Weighted Anderson clusters for the spin-(½, 3/2, ½, ½) Heisenberg chain with bond pattern J, J, J′, J′

Each cell n ∈ ℤ has spins aₙ, bₙ, cₙ and dₙ of lengths ½, 3/2, ½ and ½ (ħ = 1), and

H = Σₙ [aₙ·bₙ + bₙ·cₙ + 0.5 (cₙ·dₙ + dₙ·aₙ₊₁)].

Bound the ground-state energy per cell, e, by sharing each coupling among its copies in a finite cluster, equally and then optimally.

Gaps and percentage ranges come from the printed, rounded bounds, and the ranges are rounded outwards (lower ends down, upper ends up).

If the translates of K add up to H, then e is at least K's lowest level. All bounds are verified and rounded outwards. On the consecutive sites d₁, a₂, b₂, c₂, d₂ (written d₁…d₂), equal shares give

K = a₂·b₂ + b₂·c₂ + (1/2) (c₂·d₂ + d₁·a₂).

The sectors of K begin at −2.525 for total spin ½ (4 multiplets), −2.65793 for 3/2 (6), −0.923 for 5/2 (4) and 1.75 for 7/2 (1). The lowest is a root of 256λ⁴ + 640λ³ − 448λ² − 904λ + 3. So e ≥ −2.6580.

On b₁…d₂, equal shares give

K = a₂·b₂ + (1/2) (b₁·c₁ + b₂·c₂ + d₁·a₂) + (1/4) (c₁·d₁ + c₂·d₂).

The lowest sectors of K begin at −2.587 for total spin ½ (20 multiplets), −2.627 for 3/2 (29), −2.6633 for 5/2 (26) and −1.665 for 7/2 (16). So e ≥ −2.6633.

The lowest multiplet has ⟨b₁·c₁⟩ = −1.224 and ⟨b₂·c₂⟩ = −1.206; ⟨c₁·d₁⟩ = −0.233 and ⟨c₂·d₂⟩ = −0.238. To first order, moving part of a positive coupling to a copy with a higher mean raises the level, though the joint optimum need not follow this for every copy. Optimizing and rounding gives

K = a₂·b₂ + 0.02 b₁·c₁ + 0.98 b₂·c₂ + 0.02 c₁·d₁ + 0.48 c₂·d₂ + 0.5 d₁·a₂.

The lowest sectors of K begin at −2.650 for total spin ½, −2.654 for 3/2, −2.65772 for 5/2 and −2.609 for 7/2. So e ≥ −2.6578. This cluster's −2.6577 in the table below uses the shares before rounding.

Matrix-product states of bond dimension χ give e ≤ −2.6518 (χ = 2) and −2.6541 (χ = 4 to 48). For 10 of the 24 clusters tried, picked by their results, the table has the lower bound with equal shares, that level's total spin, and the bound with optimized shares. A gap is the distance to −2.6541 as a fraction of |e| ≈ 2.6541.

cluster | spins | states | equal shares | total spin | gap | optimized | gap | time
d₁…d₂ | 5 | 64 | −2.6580 | 3/2 | 0.15% | −2.6580 | 0.15% | 0.01 s
c₁…d₂ | 6 | 128 | −2.759 | 1 | 4.0% | −2.6580 | 0.15% | 0.02 s
d₁…a₃ | 6 | 128 | −2.759 | 1 | 4.0% | −2.6580 | 0.15% | 0.02 s
a₁…b₂ | 6 | 256 | −2.694 | 2 | 1.5% | −2.675 | 0.79% | 0.03 s
b₁…c₂ | 6 | 256 | −2.694 | 2 | 1.5% | −2.675 | 0.79% | 0.03 s
b₁…d₂ | 7 | 512 | −2.6633 | 5/2 | 0.35% | −2.6577 | 0.14% | 0.05 s
a₁…d₂ | 8 | 1024 | −2.688 | 2 | 1.3% | −2.6571 | 0.11% | 0.1 s
d₁…d₃ | 9 | 2048 | −2.6561 | 5/2 | 0.075% | −2.6558 | 0.064% | 0.1 s
c₁…d₃ | 10 | 4096 | −2.726 | 2 | 2.7% | −2.6558 | 0.064% | 0.3 s
b₁…d₃ | 11 | 16384 | −2.6600 | 7/2 | 0.22% | −2.6557 | 0.060% | 1 s

So −2.6557 ≤ e ≤ −2.6541. The lower bound comes from the row b₁…d₃, by a separate certificate that is not printed. The cluster a₁…b₂, which cuts d₀·a₁ on the left and b₂·c₂ on the right, leaves an optimized gap of 0.0209, which is 5.4 times the 0.0039 of c₁…d₂, which cuts b₁·c₁ on the left and d₂·a₃ on the right. On d₁…d₃ optimizing gains 0.0003. With the rest kept equal, reweighting aₙ·bₙ and bₙ·cₙ alone recovers 18% of the unrounded gain; cₙ·dₙ and dₙ·aₙ₊₁ alone, 50% (separate gains need not add up).

On b₁…d₃, the rounded shares below, listed from left to right, prove e ≥ −2.6558. This cluster's −2.6557 in the table above uses the shares before rounding. At the optimum, some state of the lowest level gives all copies of a term one mean. The means are uncertified.

term | copies' means at equal shares | new shares | common mean at the optimum | trial state
aₙ·bₙ | −1.22, −1.22 | 0.48, 0.52 | −1.214 | −1.216
bₙ·cₙ | −1.22, −1.21, −1.21 | 0.01, 0.59, 0.4 | −1.215 | −1.216
cₙ·dₙ | −0.24, −0.22, −0.24 | 0.01, 0.3, 0.19 | −0.227 | −0.223
dₙ·aₙ₊₁ | −0.22, −0.23 | 0.22, 0.28 | −0.227 | −0.223

The classical energy is −1.75, so fluctuations deepen it by 51.6 to 51.8%. Linear spin-wave theory gives −2.6048, above [−2.6557, −2.6541].

With coupling J on cₙ·dₙ and dₙ·aₙ₊₁, the cluster b₁…d₂ has these rounded best shares. The upper bounds use χ ≤ 16.

J | equal-share bound | shares of bₙ·cₙ | cₙ·dₙ | e ≥ | e ≤
0.25 | −2.5643 | 0, 1 | 0, 0.25 | −2.55990 | −2.55951
0.75 | −2.795 | 0.15, 0.85 | 0.15, 0.6 | −2.791 | −2.780
1 | −2.955 | 0.4, 0.6 | 0.5, 0.5 | −2.951 | −2.932
1.5 | −3.340 | 0.75, 0.25 | 1.25, 0.25 | −3.318 | −3.292